Ground-state bootstrap of an anharmonic well in a magnetic field

A spinless particle of unit mass and charge moves in ℝ², with ħ = 1, in a uniform field B = 3 across the plane. H = ½(p − A)² + V, with A = ½B(−y, x) and
  V = 0.5x² + 0.5x⁴ + 0.5y⁴ + 0.5x²y + 0.5y.
Bound the ground energy E₀ on both sides.

Bounds, including those on V and trial energies, are rounded outwards (lower ones down, upper ones up). Widths, growth factors and percentages come from the printed numbers.

Expanded,
  H = 0.5p_x² + 0.5p_y² − 1.5xp_y + 1.5yp_x + 0.5x⁴ + 0.5y⁴ + 0.5x²y + 1.625x² + 1.125y² + 0.5y.
Means are averaged over the symmetry x → −x with complex conjugation. The equations of motion are
  i[H, x] = p_x + 1.5y
  i[H, y] = p_y − 1.5x
  i[H, p_x] = 1.5p_y − 2x³ − xy − 3.25x
  i[H, p_y] = −1.5p_x − 2y³ − 0.5x² − 2.25y − 0.5
and stationarity gives
  O = x: ⟨p_x⟩ + 1.5⟨y⟩ = 0
  O = p_y: −1.5⟨p_x⟩ − 2⟨y³⟩ − 0.5⟨x²⟩ − 2.25⟨y⟩ − 0.5 = 0
  O = xy: ⟨xp_y⟩ + ⟨yp_x⟩ − 1.5⟨x²⟩ + 1.5⟨y²⟩ = 0
  O = xp_x: ⟨p_x²⟩ + 1.5⟨xp_y⟩ + 1.5⟨yp_x⟩ − 2⟨x⁴⟩ − ⟨x²y⟩ − 3.25⟨x²⟩ = 0
  O = yp_y: ⟨p_y²⟩ − 1.5⟨xp_y⟩ − 1.5⟨yp_x⟩ − 2⟨y⁴⟩ − 0.5⟨x²y⟩ − 2.25⟨y²⟩ − 0.5⟨y⟩ = 0
No operator lowers the ground energy, so ⟨O†[H, O]⟩ ≥ 0:
  O = x − iy: −⟨xp_y⟩ + ⟨yp_x⟩ + 1.5⟨x²⟩ + 1.5⟨y²⟩ + 1 ≥ 0
  O = p_x + ip_y: −1.5⟨p_x²⟩ − 1.5⟨p_y²⟩ + 2⟨x³p_y⟩ − 2⟨y³p_x⟩ − 0.5⟨x²p_x⟩ + ⟨xyp_y⟩ + 3.25⟨xp_y⟩ − 2.25⟨yp_x⟩ − 0.5⟨p_x⟩ + 3⟨x²⟩ + 3⟨y²⟩ + 0.5⟨y⟩ + 2.75 ≥ 0
  O = p_x − ip_y: 1.5⟨p_x²⟩ + 1.5⟨p_y²⟩ − 2⟨x³p_y⟩ + 2⟨y³p_x⟩ + 0.5⟨x²p_x⟩ − ⟨xyp_y⟩ − 3.25⟨xp_y⟩ + 2.25⟨yp_x⟩ + 0.5⟨p_x⟩ + 3⟨x²⟩ + 3⟨y²⟩ + 0.5⟨y⟩ + 2.75 ≥ 0
  O = p_x − ix: −⟨p_x²⟩ + 1.5⟨xp_y⟩ − 1.5⟨yp_x⟩ − 2⟨x⁴⟩ − ⟨x²y⟩ − 0.25⟨x²⟩ + 0.5⟨y⟩ + 2.125 ≥ 0
  O = p_y − iy: −⟨p_y²⟩ + 1.5⟨xp_y⟩ − 1.5⟨yp_x⟩ − 2⟨y⁴⟩ − 0.5⟨x²y⟩ + 0.75⟨y²⟩ − 0.5⟨y⟩ + 1.625 ≥ 0
Products of x and p are Weyl-ordered.

The lowest Landau level and V ≥ −0.237, which a sum of squares proves, give E₀ ≥ 1.263. With mixed moments, H equals 1.615 + v†Gv, where the positive pivots of G's Gaussian elimination show that it is a sum of squares:
  v = (ip_y, p_x, y², x², y, ix, 1), G = [0.5, 0.402, −0.183, 0.132, 0.808, −0.75, 0.106; 0.402, 0.5, 0, 0, 0.75, −0.927, 0; −0.183, 0, 0.5, 0, 0, 0.004, −0.194; 0.132, 0, 0, 0.5, 0.25, −0.003, −0.0495; 0.808, 0.75, 0, 0.25, 1.513, −1.4, 0.067; −0.75, −0.927, 0.004, −0.003, −1.4, 1.724, −0.003; 0.106, 0, −0.194, −0.0495, 0.067, −0.003, 0.12], pivots ≈ 0.50, 0.18, 0.31, 0.34, 0.0053, 0.0029, 0.0069
So E₀ ≥ 1.615.

By themselves, squares O†O with O above weight 2 add nothing, since their leading terms can't cancel. They count in the rows that impose both ⟨O†O⟩ ≥ 0 and ⟨O†[H, O]⟩ ≥ 0. The weights are 1 for x and y and 2 for each momentum. The table has the least and greatest ⟨H⟩ that the constraints allow, for all O up to a weight, from exactly checked semidefinite duals. The width between them is relative to E₀ − min V ≈ 1.97.

constraints | free moments | lower | upper | width | seconds
squares only | 16 | 1.62 | none | — | 0.02
both, weight 2 | 13 | 1.62 | 2.07 | 0.23 | 0.05
both, weight 3 | 27 | 1.7368 | 1.7473 | 0.0053 | 0.1
both, weight 4 | 43 | 1.7382689 | 1.738368 | 5.0×10⁻⁵ | 0.5
both, weight 5 | 70 | 1.73827477 | 1.73827494 | 8.6×10⁻⁸ | 2

A trial state with 46 oscillator states a mode gives E₀ ≤ 1.73827479. With constraints left out at weight 3, each bound's distance from the opposite end of the best interval, [1.73827477, 1.73827479], grows by the factor in brackets:

restriction | lower | upper
momenta appear in no product | 1.723 (×10) | 2.05 (×35)
no O above weight 2 mixes variables | 1.7349 (×2.3) | 1.758 (×2.2)
⟨O†[H, O]⟩ ≥ 0 only to weight 2, stationarity kept | 1.62 (×80) | 2.07 (×37)
⟨O†O⟩ only to weight 2 | 1.62 (×80) | 2.05 (×35)

With ⟨H⟩ at most the trial state's energy, the constraints bound other means, beside uncertified values.

mean of | certified at weight 3 | an optimum with squares only
L = xp_y − yp_x | [0.224, 0.236] | 0.18
x² + y² | [0.6325, 0.6396] | 0.66
y | [−0.3844, −0.3766] | −0.35
x² − y² | [−0.1499, −0.1409] | −0.11
(x² + y²)² | [0.752, 0.769] | 0.56

The trial states (x + iy)ᵐ exp(−(x² + y²)/4v) have energies
  m = 0: 0.25/v + 2.75v + 3v² ≤ 1.875 at v = 0.24
  m = 1: 0.5/v − 1.5 + 5.5v + 9v² ≤ 2.416 at v = 0.23
At B = 0, weight 3 and a trial state put the ground energy in [1.1082, 1.1126], so the diamagnetic shift is in [0.62567, 0.63008]. Keeping the zero-field state adds B²⟨x² + y²⟩/8 ≈ 0.865, which is 37% above the shift's upper bound. In other fields, at weight 3:

B | E₀ | ⟨xp_y − yp_x⟩
1.5 | [1.284, 1.307] | [0.091, 0.118]
4.5 | [2.3364, 2.3409] | [0.410, 0.432]
6 | [3.0035, 3.0058] | [0.649, 0.666]